Saturation field of competing exchange on a partly bond-decorated Union Jack lattice, J = (1, −1, 1)

Spins 1/2 sit on the infinite Union Jack lattice with an extra site on each bond of one kind. Its 2D cell has six sites (A, B, C1 to C4), and A(1,0) is A shifted by (1,0) cells. Each cell's ten bonds form three symmetry classes:
class 1, J₁ = 1: A–A(1,0), A–A(0,1) (original bonds, making a connected net)
class 2, J₂ = −1: A–C1, A–C2, A–C3, A–C4(1,−1) (making four-arm stars)
class 3, J₃ = 1: B–C1, B–C2(0,1), B–C3(−1,0), B–C4 (making four-arm stars)
H = Σ J Sᵢ·Sⱼ − h Σ Sᶻᵢ counts each bond once, with ħ = 1. Bound h*, the least h at which the fully polarized state is a ground state.

Bounds are rounded outwards (lower ones down, upper ones up). Gaps come from the printed bounds.

Let p₁, p₂, p₃ average the singlet projector Π = 1/4 − S·S by class, and n average ν = 1/2 − Sᶻ. A cell's energy exceeds the polarized state's by −2p₁ + 4p₂ − 4p₃ + 6hn. Since 0 ≤ Πᵢⱼ ≤ νᵢ + νⱼ, and the antiferromagnetic couplings sum to 4 at A, 4 at B and 1 at C1, h* ≤ 4.

Give a magnon, or one flipped spin, the amplitudes u = −1, 9, −2, −2, −2, −2 on A, B, C1, C2, C3, C4 in every cell. A bond's Π is then (Δu)²/2, and by class Σ(Δu)² is 0, 4 × 1² = 4 and 4 × 11² = 484. So h* ≥ (−4 + 484)/(2 × 98) = 120/49 > 2.448.

This optimized state lies below the polarized one for h under its entry, by interval arithmetic.
state | h* ≥
one magnon, with Bloch phases (0°, 0°) per cell | 2.449
A search for compact bound states of two, three or four magnons found none that beats one magnon.

Spread the coefficients of −2p₁ + 4p₂ − 4p₃ + 6hn over a cluster to make an operator W, perhaps with added terms whose weights cancel over equivalent places. If W ≥ 0, then summing its symmetry copies shows that no state lies below the polarized one, so h* ≤ h. Here is one of 12 clusters tried with tuned weights, the best trade-off of bound and simplicity in its size range:
I, a pentagon with two of its 14 neighbours: A, C1, B, C2(0,1), A(0,1), C4, C3(−1,0)
The table has the best h at which a search by Newton's method certified each, to 0.001, with the number of free weights in brackets.
cluster | sites | equal weights | tuned weights | added pair terms | added three-site terms | gap relative to 2.449 | seconds
I | 7 | 2.638 | 2.450 (2) | 2.450 (10) | 2.450 (36) | 0.041% | 1

At h = 2.45, number the sites of I from 1 to 7 and share out these weights evenly:
Π, class 1, total −2: −2 over 1–5
Π, class 2, total 4: 4 over 1–2, 4–5
Π, class 3, total −4: −3.6 over 2–3, 3–4; −0.4 over 3–6, 3–7
ν, A sites, total 2.45: 2.45 over 1, 5
ν, B sites, total 2.45: 2.45 over 3
ν, C sites, total 9.8: 8.7 over 2, 4; 1.1 over 6, 7
With 1 to 6 flipped spins, W's lowest levels are 0.00027, 0.014, 0.62, 1.3, 5.0, 9.0, and no other sector of flipped spins goes below the least of them. Interval Cholesky factorization proves W ≥ 0.00026 outside the polarized state, where it vanishes, so h* ≤ 2.45.

So 2.449 ≤ h* ≤ 2.450. The two sides are only 0.001 apart.